Which operators carry a lower bound: 7 electrons in 5 orbitals of the chloromethyl radical

The chloromethyl radical (CH₂Cl, SMILES [CH2]Cl). It lies in the yz plane. Bond lengths in Å: C–H4 1.07. We keep 7 electrons in 5 atom-centred combinations of ROHF/cc-pVDZ orbitals of the doublet, and freeze the other 18. They are 1 = sp(C→H4), 2 = s(H4), 3 = px(Cl), 4 = py(Cl), 5 = px(C).

Let a_p and b_p remove an up and a down electron from orbital p, and E_pq = a_p†a_q + b_p†b_q. Then H = Σ h_pq E_pq + ½ Σ (pq|rs) (E_pq E_rs − δ_qr E_ps) is defined by these rounded integrals, with h_pq = h_qp and (pq|rs) = (qp|rs) = (rs|pq). Any others are set to zero. That can drop small repulsion integrals, apart from their mean field, which we add to h. With that and the rounding, this H is only a model of the active space. Energies are in millihartree.
h11 = −2718, h22 = −2123, h33 = −2648, h44 = −2655, h55 = −2463, h12 = −434, h14 = 64, h24 = −16, h35 = −106
(11|11) = 821, (11|22) = 510, (11|33) = 267, (11|44) = 272, (11|55) = 585, (22|22) = 804, (22|33) = 205, (22|44) = 211, (22|55) = 374, (33|33) = 533, (33|44) = 473, (33|55) = 276, (44|44) = 531, (44|55) = 272, (55|55) = 560
(12|12) = 16, (14|14) = 3, (15|15) = 67, (25|25) = 6, (34|34) = 30, (35|35) = 4
(11|12) = 8, (11|14) = 17, (22|12) = 27, (22|14) = 9, (33|12) = −3, (33|14) = −3, (33|35) = 3, (44|12) = −3, (44|14) = −4, (44|24) = −2, (44|35) = 3, (55|12) = −7, (55|14) = 5, (55|35) = 4
(13|15) = −4, (14|35) = −2, (15|25) = 5, (15|34) = −2, (15|45) = 2

E₀ is the lowest energy of this finite-basis H for 7 electrons with total spin 1/2. ⟨H⟩ is linear in the moments γ_pq = ⟨E_pq⟩ and Γ(pq|rs) = ⟨E_pq E_rs⟩ − δ_qr γ_ps, the spin-free one- and two-electron reduced density matrices (RDMs). As H is real, we can take the state to be real, with γ_pq = γ_qp and Γ(pq|rs) = Γ(rs|pq) = Γ(qp|sr). Minimizing ⟨H⟩ over all values of the moments that meet a chosen set of necessary conditions is a semidefinite program, and gives a lower bound (the variational 2-RDM method, or bootstrap).

Our operators are the excitations E_pq, the triplet excitations M_pq = √6 b_p†a_q, the singlet pairs S_pq = b_q a_p + b_p a_q, the triplet pairs T_pq = √6 a_q a_p, the hole pairs S† and T†, and c_p = √2 a_p and c†. The square roots only clear fractions. Averaging a state over all directions of its spin leaves γ and Γ unchanged, so we always do so, for trial states too. Then γ and Γ determine the averages of our operators' products. Normal ordering gives
⟨E_pq†E_rs⟩ = δ_pr γ_qs + Γ(qp|rs)
⟨M_pq†M_rs⟩ = 3δ_pr γ_qs − Γ(qp|rs) − 2Γ(qs|rp)
⟨S_pq†S_rs⟩ = Γ(pr|qs) + Γ(ps|qr)
For holes, add 2δ_pq w_rs + 2δ_rs w_pq − δ_ps w_rq − δ_rq w_ps to each Γ(pq|rs), where w = δ − γ.

The N-representability conditions that we impose are:
- Sum rules, two for the number of electrons and one for the total spin: Σ γ_pp = 7, Σ_r Γ(pq|rr) = 6γ_pq and Σ Γ(pq|qp) = −12.
- Box bounds: 0 ≤ γ_pp ≤ 2, 0 ≤ Γ(pp|qq) ≤ 4, and any other γ is within ±1 and Γ within ±2.
- ⟨A†A⟩ ≥ 0 for each single operator A above.
- The square O†O has ⟨O†O⟩ ≥ 0 for every real combination O of the operators in a chosen basis, so that their moment matrix ⟨A†B⟩ is positive semidefinite. It has a block for each type of operator, and the constant 1 counts as type E. Complete blocks give the P (S, T), Q (S†, T†) and G (E, M) conditions.

This H is small enough to diagonalize, so we do that first. To make a trial state, we take the main kets of the exact lowest state, and optimize and round their amplitudes. This trial state, which we don't normalize, gives an upper bound. In its kets, pq creates the singlet pair a_p†b_q† + a_q†b_p†, pp creates a_p†b_p†, and a lone p creates a_p†.
ψ = 200|12 33 44 5⟩ + 192|11 33 44 5⟩ + 136|22 33 44 5⟩ − 55|12 44 55 3⟩ − 50|11 44 55 3⟩ − 43|22 44 55 3⟩ + 23|11 24 33 5⟩ − 17|14 22 33 5⟩ + 14|15 33 44 2⟩ − 5|11 24 55 3⟩ + 4|14 22 55 3⟩
Its energy is U ≈ −11356.352, and its correlation energy, counted from the determinant of its most occupied natural orbitals, is 14.9. The orbitals hold 1.14, 0.87, 1.93, 1.99 and 1.07 electrons. By the gap we mean U minus the lower bound, and by a gain or loss a rise or fall of the lower bound. We also use E₀ to judge our progress and decide when to stop.

We start with all 111 operators in the basis. The bound is then −11357.567, and the gap is 1.215. Adding the T1 and T2 conditions as well, ⟨O†O + OO†⟩ ≥ 0 for every cubic O, would leave 0.134. The question is which of our operators the bound needs, if we let the gap grow to a limit of about 5.9. Choices are made before rounding, and ties or very near ties are broken arbitrarily. Gains, losses and computed bounds follow from the rounded gaps, so a very small gain or loss shows as zero. Moments, matrix entries, weights and other diagnostics are each rounded from unrounded values, so they can disagree in the last digits, or show as zero when small. Numbers are computed in floating point unless they are called proved. Proved bounds are rounded outwards, and the windows between them come from the printed numbers, as do percentages. By the minimizer we mean the optimal moments, taken near their analytic centre if they aren't unique.

Leaving aside the smallest blocks:
block | operators | gap without it | gap with no other block
E | 26 | 3.05 | 28.08
M | 25 | 3.33 | 22.62
S | 15 | 1.843 | 663
S† | 15 | 3.89 | 557
T | 10 | 1.215 | 1084
T† | 10 | 1.429 | 1078

The dual solution is a certificate: it writes ⟨H⟩ as the bound plus nonnegative terms, such as weighted squares. A term's slack is its value in ψ, so the slacks add up to the gap and show where the bound, or ψ, falls short. In a tight certificate, an operator's square can therefore have a large weight only if the operator nearly annihilates ψ. A certificate's split into squares isn't unique, so squares that we quote in different places can come from different splits.

These are some of the certificate's main squares:
weight | operator | slack
115 | M12 − 0.6 M11 + 0.5 M22 − 0.4 M21 + … | 0.17
105 | E32 + 0.48 E51 − 0.27 E45 − 0.22 E43 + … | 0.17
82 | E42 − 0.92 E22 + 0.71 E35 − 0.64 E12 + … | 0.06
63 | M21 − 0.6 M22 + 0.37 M35 + 0.37 M11 + … | 0.21
60 | S22† − 0.9 S11† + 0.72 S24† − 0.25 S14† + … | 0.08
48 | T23† + 0.37 T13† + 0.29 T25† + 0.13 T15† | 0.01
39 | E41 + 0.71 E33 + 0.61 E55 − 0.75 + … | 0.01
31 | S25† + 0.99 S15† + 0.95 S23† − 0.12 S13† | 0.33
9.0 | S22 + 0.73 S55 − 0.64 S12 − 0.41 S35 + … | 0.02
The operator M12 + 0.9 M22 puts an electron into the bonding combination of sp(C→H4) and s(H4), φ1 + 0.9φ2 (where φ_p is orbital p), which already holds 1.98 electrons. So its square averages to only 0.071 in ψ, against 0.88 for M12 alone.
To see why E32 and E51 go together, note that E32|12 44 55 3⟩ = E51|11 33 44 5⟩. These kets have amplitudes −55 and 192 in ψ, so they cancel in E32 + 0.29 E51. Its square averages to 0.0012 in ψ, against 0.035 for E32 alone.
Since E42 puts an electron into the nearly full py(Cl), it nearly annihilates ψ, and its square averages to only 0.020 there.

We first remove the whole of blocks T, c and c†, which leaves a gap of 1.215. We then try removing each operator in turn, and drop the constant, E14, E23, E34, E43, E44, E53, M13, M15, M23, M25, M31, M32, M34, M43, M45, M51, M52, M54, S11, S13, S14, S15, S23, S25, S34, S44, S45, T14† and T24†, which add little. That leaves a gap of 1.244. From here we remove one operator at a time. Removing an operator is like adding an infinite ε to its diagonal entry in the moment matrix. As ε grows, the bound falls at the rate Z, the operator's diagonal entry in the certificate's Gram matrix. But Z shrinks as other operators take over, at first over the range r = −Z/(dZ/dε). So Zr is a rough guide to the loss. It is usually too low, and far too low if the others can't take over fully. One extra solve gives Z and r for every operator, from the interior-point solver's Hessian on the central path at a barrier weight of gap/200. The first time, we try every removal by solving again. After that we try the four with the least Zr, five at random, and those that lost least when last tried. We take the one that loses least, and the tables show it with a random sample of the others that we tried.

With 61 operators left, the gap is 1.244. We try 61 removals, and show 6.
operator | Z | r | Zr | loss
E54 | 0.23 | 0.36 | 0.083 | 0.137
M21 | 78 | 0.015 | 1.2 | 1.095
M35 | 15 | 0.0059 | 0.089 | 0.171
M44 | 10 | 0.00085 | 0.009 | 0.014
S23† | 33 | 0.0018 | 0.059 | 0.117
T15† | 3.7 | 0.027 | 0.10 | 0.106
We remove M44, which flips the spin in py(Cl).
The new minimizer has Γ(12|21) = 0.557 (0.552 in ψ; coefficient 16 in ⟨H⟩, counting every term with this moment). For A = M12, B = M44, C = M11 and D = M55,
⟨A†A⟩ = 3γ22 − 2Γ(11|22) − Γ(12|21) = 0.868097
⟨A†B⟩ = −Γ(12|44) − 2Γ(14|42) = 0.017677, ⟨B†B⟩ = 3γ44 − 3Γ(44|44) = 0.03657
⟨A†C⟩ = 3γ12 − 3Γ(11|12) = 1.205179, ⟨B†C⟩ = −Γ(11|44) − 2Γ(14|41) = −0.013033, ⟨C†C⟩ = 3γ11 − 3Γ(11|11) = 1.72176
⟨A†D⟩ = −Γ(12|55) − 2Γ(15|52) = −0.0170, ⟨B†D⟩ = −Γ(44|55) − 2Γ(45|54) = 0.0003, ⟨C†D⟩ = −Γ(11|55) − 2Γ(15|51) = 0.1412, ⟨D†D⟩ = 3γ55 − 3Γ(55|55) = 2.772
So O = A − 0.74B − 0.71C + 0.04D has ⟨O†O⟩ = −0.00011, against 0.0049 in ψ.

With 60 operators left, the gap is 1.258. We try 11 removals, and show 8.
operator | Z | r | Zr | loss
E13 | 0.034 | 0.49 | 0.017 | 0.016
E31 | 10 | 0.0010 | 0.010 | 2.11
E41 | 61 | 0.00073 | 0.045 | 0.032
E45 | 22 | 0.00033 | 0.007 | 2.07
M42 | 28 | 0.00088 | 0.025 | 0.026
M53 | 0.28 | 0.040 | 0.011 | 0.026
S12 | 4.6 | 0.015 | 0.069 | 0.781
T12† | 6.7 | 0.0015 | 0.010 | 0.048
We remove E13, which moves an electron from px(Cl) to sp(C→H4).

With 59 operators left, the gap is 1.274. We try 10 removals, and show 7.
operator | Z | r | Zr | loss
E31 | 10 | 0.0010 | 0.010 | 8.01
E41 | 62 | 0.00075 | 0.047 | 0.033
M12 | 107 | 0.012 | 1.3 | 1.144
M53 | 0.29 | 0.041 | 0.012 | 0.027
S22† | 57 | 0.0040 | 0.23 | 0.379
T12† | 7.0 | 0.0014 | 0.010 | 0.048
T35† | 104 | 0.00015 | 0.016 | 0.048
We remove M53, which moves an electron from px(Cl) to px(C) and flips its spin.

Next we remove these, with the gap after each: T12† → 1.332; T35† → 1.332; E25 → 1.349; E15 → 1.350.

With 54 operators left, the gap is 1.350. We try 13 removals, and show 6.
operator | Z | r | Zr | loss
E41 | 66 | 0.00077 | 0.051 | 0.037
M22 | 51 | 0.0070 | 0.36 | 0.677
M42 | 31 | 0.00091 | 0.028 | 0.045
S12 | 4.4 | 0.012 | 0.053 | 0.890
S24 | 0.080 | 0.30 | 0.024 | 0.033
S24† | 28 | 0.00059 | 0.017 | 0.058
We remove S24, which takes a singlet pair from s(H4) and py(Cl).

With 53 operators left, the gap is 1.383. We try 11 removals, and show 6.
operator | Z | r | Zr | loss
E33 | 10 | 0.0032 | 0.032 | 0.043
E41 | 66 | 0.00083 | 0.055 | 0.039
E45 | 1.5 | 0.0082 | 0.012 | 8.00
S22 | 4.7 | 0.020 | 0.094 | 1.038
S24† | 27 | 0.00059 | 0.016 | 0.025
S25† | 32 | 0.023 | 0.74 | 0.747
We remove S24†, which puts a singlet pair into s(H4) and py(Cl).
The new minimizer has Γ(25|45) = −0.005 (0.000 in ψ; coefficient 0 in ⟨H⟩). For A = S24†, B = S55† and C = S22†,
⟨A†A⟩ = 2 − γ22 − γ44 + Γ(22|44) + Γ(24|42) = 0.016
⟨A†B⟩ = 2Γ(25|45) = −0.010, ⟨B†B⟩ = 4 − 4γ55 + 2Γ(55|55) = 0.000
⟨A†C⟩ = −2γ24 + 2Γ(22|24) = −0.13, ⟨B†C⟩ = 2Γ(25|25) = −0.01, ⟨C†C⟩ = 4 − 4γ22 + 2Γ(22|22) = 1.10
So O = A + B + 0.1C has ⟨O†O⟩ = −0.021, against 0.0004 in ψ.

With 52 operators left, the gap is 1.408. We try 14 removals, and show 7.
operator | Z | r | Zr | loss
E12 | 38 | 0.0094 | 0.36 | 0.664
E31 | 14 | 0.0012 | 0.017 | 8.00
E33 | 9.4 | 0.0038 | 0.036 | 0.049
E45 | 1.5 | 0.0086 | 0.013 | 7.99
E52 | 2.9 | 0.015 | 0.044 | 0.045
M42 | 29 | 0.0015 | 0.044 | 0.240
S15† | 40 | 0.016 | 0.64 | 0.866
We remove E52, which moves an electron from s(H4) to px(C).
The new minimizer has Γ(15|32) = −0.139 (−0.127 in ψ; coefficient 0 in ⟨H⟩) and Γ(15|51) = −0.685 (−0.665 in ψ; coefficient 67 in ⟨H⟩). For A = E32, B = E51, C = E52 and D = E54,
⟨A†A⟩ = γ22 + Γ(23|32) = 0.0429
⟨A†B⟩ = Γ(15|32) = −0.13855, ⟨B†B⟩ = γ11 + Γ(15|51) = 0.4564
⟨A†C⟩ = Γ(23|52) = −0.1384, ⟨B†C⟩ = γ12 + Γ(15|52) = 0.4560, ⟨C†C⟩ = γ22 + Γ(25|52) = 0.4727
⟨A†D⟩ = Γ(23|54) = −0.0123, ⟨B†D⟩ = γ14 + Γ(15|54) = −0.052, ⟨C†D⟩ = γ24 + Γ(25|54) = 0.049, ⟨D†D⟩ = γ44 + Γ(45|54) = 0.92
So O = A + 0.7B − 0.4C + 0.07D has ⟨O†O⟩ = −0.0015, against 0.0043 in ψ.

With 51 operators left, the gap is 1.453. We try 11 removals, and show 6.
operator | Z | r | Zr | loss
E24 | 0.15 | 0.17 | 0.026 | 0.027
E31 | 7.3 | 0.0024 | 0.018 | 8.00
E41 | 66 | 0.00094 | 0.062 | 0.163
S13† | 12 | 0.0055 | 0.066 | 0.388
S14† | 24 | 0.00059 | 0.014 | 8.61
S23† | 25 | 0.0024 | 0.060 | 0.089
We remove E24, which moves an electron from py(Cl) to s(H4).

Next we remove these, with the gap after each: E33 → 1.543; E54 → 1.588; E51 → 1.646; E32 → 1.649.

With 46 operators left, the gap is 1.649. We try 13 removals, and show 9.
operator | Z | r | Zr | loss
E41 | 28 | 0.00080 | 0.022 | 0.304
E55 | 11 | 0.054 | 0.59 | 1.80
M33 | 0.27 | 0.33 | 0.089 | 0.165
M41 | 78 | 0.0026 | 0.20 | 1.83
S33 | 0.049 | 1.0 | 0.049 | 0.106
S12† | 7.7 | 0.0041 | 0.032 | 2.59
S14† | 45 | 0.00093 | 0.042 | 16.91
S33† | 172 | 0.00023 | 0.040 | 60.4
T45† | 188 | 0.0061 | 1.1 | 2.81
We remove S33, which takes a singlet pair from px(Cl).

Next we remove these, with the gap after each: M14 → 1.891; M33 → 2.048; E11 → 2.276.

With 42 operators left, the gap is 2.276. We try 16 removals, and show 9.
operator | Z | r | Zr | loss
E21 | 2.8 | 0.048 | 0.13 | 0.232
E31 | 1.3 | 0.044 | 0.057 | 7.95
E42 | 44 | 0.0014 | 0.062 | 0.622
M21 | 78 | 0.035 | 2.7 | 5.91
M35 | 3.4 | 0.0091 | 0.031 | 0.664
S35 | 0.82 | 0.17 | 0.14 | 0.428
S33† | 134 | 0.00017 | 0.023 | 68.0
S44† | 118 | 0.00057 | 0.067 | 67.1
T34† | 400 | 0.0075 | 3.0 | 16.53
We remove E21, which moves an electron from sp(C→H4) to s(H4).

Next we remove S35, which leaves a gap of 2.918.

With 40 operators left, the gap is 2.918. We try 10 removals, and show 8.
operator | Z | r | Zr | loss
E41 | 19 | 0.0012 | 0.023 | 0.48
E42 | 36 | 0.0017 | 0.061 | 0.48
E45 | 4.4 | 0.012 | 0.053 | 7.95
M35 | 2.8 | 0.011 | 0.031 | 0.58
S55 | 1.0 | 0.46 | 0.46 | 0.52
S23† | 58 | 0.16 | 9.3 | 11.34
S33† | 130 | 0.00023 | 0.030 | 68.3
S55† | 90 | 0.021 | 1.9 | 153.9
We remove E42, which moves an electron from s(H4) to py(Cl). That makes M21 matter more: its loss rises from 5.46 to 73.7.
The new minimizer has Γ(14|42) = −0.891 (−0.97 in ψ; coefficient 0 in ⟨H⟩), γ11 = 1.14, γ12 = 0.966, γ22 = 0.88, Γ(14|41) = −1.12 and Γ(24|42) = −0.86. For O = E41 − E42,
⟨O†O⟩ = [γ11 + Γ(14|41)] + [γ22 + Γ(24|42)] − 2[γ12 + Γ(14|42)] = 0.020 + 0.020 − 0.150 = −0.110, against 0.048 in ψ.

Next we remove these, with the gap after each: E41 → 3.42; S12 → 4.03; S22 → 4.03; S55 → 4.03; M35 → 4.63.

Every removal that we try now would take the gap past our limit, so we stop. A check of all the removals shows that the cheapest, of E35, would raise it to 5.93. We end with these 34 operators, for which the bound is −11360.98 and the gap is 4.63:
Block E: E12, E22, E31, E35, E45, E55
Block M: M11, M12, M21, M22, M24, M41, M42, M55
Block S†: all but S24†
Block T†: all but T12†, T14†, T24† and T35†

Losses don't add. Two operators that can stand in for each other lose more together than the sum, and two that need each other lose less. We try a random 40 of the 368 pairs that share an orbital or a block. These are the three that lose most relative to the sum, the two that lose least, and three more at random:
A | B | without A | without B | without both
E35 | T15† | 1.30 | 27.8 | 181.5
E35 | T34† | 1.30 | 35.1 | 188.6
M12 | M22 | 96.5 | 87.8 | 106.2
M24 | M42 | 1.81 | 5.93 | 44.7
M41 | S45† | 27.9 | 27.3 | 57.3
S23† | T25† | 60.3 | 36.6 | 61.0
S25† | S34† | 32.5 | 34.2 | 76.9
S34† | T13† | 34.2 | 19.96 | 37.7

The sum-of-squares certificate for the conditions that we chose, rounded to rational numbers and verified in exact arithmetic, proves E₀ ≥ −11360.99. These are some of its main squares:
weight | operator | slack
135 | M12 − 0.65 M11 + 0.43 M22 − 0.36 M21 + … | 0.45
122 | S14† − 0.4 S11† + 0.35 S22† + 0.15 S12† + … | 0.06
89 | T23† + 0.35 T25† + 0.14 T15† | 0.36
80 | M21 + 0.57 M11 + 0.4 M42 − 0.38 M22 + … | 0.45
62 | S11† − 0.83 S22† − 0.1 S12† | 0.12
45 | E35 + 0.78 E55 − 0.68 E22 − 0.54 E12 | 1.02
The operator M11 + 0.9 M21 puts an electron into the bonding combination of sp(C→H4) and s(H4), φ1 + 0.9φ2, which already holds 1.98 electrons. So its square averages to only 0.032 in ψ, against 1.7 for M11 alone.

With the trial state, we have proved −11360.99 ≤ E₀ ≤ −11356.35, a window of 4.64, or 31% of ψ's correlation energy. Our earlier diagonalization gave E₀ ≈ −11356.48, so the lower bound is off by 4.51 and the upper by 0.13.